A particle in a convex hexagon

The vertices are A(0, 0), B(2, 1), C(3, 2), D(3, 3), E(1, 2) and F(0, 1). Bound the lowest eigenvalue λ of the continuum −∇² with hard walls.

Bounds are rounded outwards (lower ones down, upper ones up), and mean energies are rounded up. Gaps and errors come from the printed bounds.

Each side has a linear function d that vanishes on it, and a point's distance from it is d/|∇d|.

side | function | length | value at (3/2, 3/2) | length/distance
AB | d₁ = 2y − x | √5 | 3/2 | 10/3
BC | d₂ = y + 1 − x | √2 | 1 | 2
CD | d₃ = 3 − x | 1 | 3/2 | 2/3
DE | d₄ = x + 3 − 2y | √5 | 3/2 | 10/3
EF | d₅ = x + 1 − y | √2 | 1 | 2
FA | d₆ = x | 1 | 3/2 | 2/3

The area is S = 4, the perimeter P = 9.3006, and the last column adds up to Q = 12.000. As d₁ + d₄ = 3, the inradius is R ≤ 3/(√5 + √5) ≤ 0.6709. With j = 2.4048255… the first zero of J₀, the classical inequalities for convex regions give:

name | inequality | bound
Hersch | λ ≥ (π/2R)² | 5.481
Makai | λ ≥ (πP/4S)² | 3.334
Faber–Krahn | λ ≥ πj²/S | 4.542
Pólya–Szegő | λ ≤ j²Q/2S | 8.675
Pólya | λ ≤ (πP/2S)² | 13.34

Next, |∇ψ|² = (∂yψ)² + (∂xψ)². The longest chords in these directions are (3/2)×(0, 1) (between E and (1, 1/2)) and 2×(1, 0) (between F and B). On a chord t×v, the squared derivative along v costs at least π²/t², so λ ≥ π²(4/9 + 1/4) ≥ 6.853.

Barta's bound is the infimum of −∇²φ/φ for a positive φ. With φ = d₁^0.9 d₂^0.1 d₃^0.9 d₄^0.9 d₅^0.1 d₆^0.9 that ratio is

0.45/d₁² + 0.18/d₂² + 0.09/d₃² + 0.45/d₄² + 0.18/d₅² + 0.09/d₆² − 0.54/(d₁d₂) − 1.62/(d₁d₃) + 8.1/(d₁d₄) + 0.54/(d₁d₅) + 1.62/(d₁d₆) − 0.18/(d₂d₃) + 0.54/(d₂d₄) + 0.04/(d₂d₅) + 0.18/(d₂d₆) + 1.62/(d₃d₄) + 0.18/(d₃d₅) + 1.62/(d₃d₆) − 0.54/(d₄d₅) − 1.62/(d₄d₆) − 0.18/(d₅d₆).

Exact Bernstein coefficients on 8 triangles show it to be at least 5.18. At (1.5, 1.5), where d = (1.5, 1, 1.5, 1.5, 1, 1.5), it is 5.200. This bound is below Hersch's.

Crouzeix–Raviart elements prove λ₂ ≥ 11.1, so Temple's bound is mean − variance/(11.1 − mean). The trial states are d₁d₂d₃d₄d₅d₆ times a polynomial. The mean energy and variance below belong to the polynomial that is best for Temple, and Rayleigh's upper bound has its own.

degree | terms | mean | variance | Temple | Rayleigh | gap/Rayleigh | time
0 | 1 | 8.322 | 55.5 | no bound | 8.322 | – | 7 ms
1 | 3 | 8.322 | 55.5 | no bound | 8.322 | – | 10 ms
2 | 6 | 7.663 | 44.1 | no bound | 7.582 | – | 10 ms
4 | 15 | 7.727 | 31.6 | no bound | 7.469 | – | 20 ms
6 | 28 | 7.8033 | 24.475 | 0.379 | 7.430 | 95% | 20 ms
8 | 45 | 7.7844 | 20.829 | 1.502 | 7.414 | 80% | 50 ms

Lehmann–Goerisch with 926 quintic finite-element functions gives 7.397267 ≤ λ ≤ 7.397276. Measured from the latter, Temple's error at degree 8 is about 350 times Rayleigh's. At E, with 161.6°, ψ grows as r^1.11, but these polynomials as r².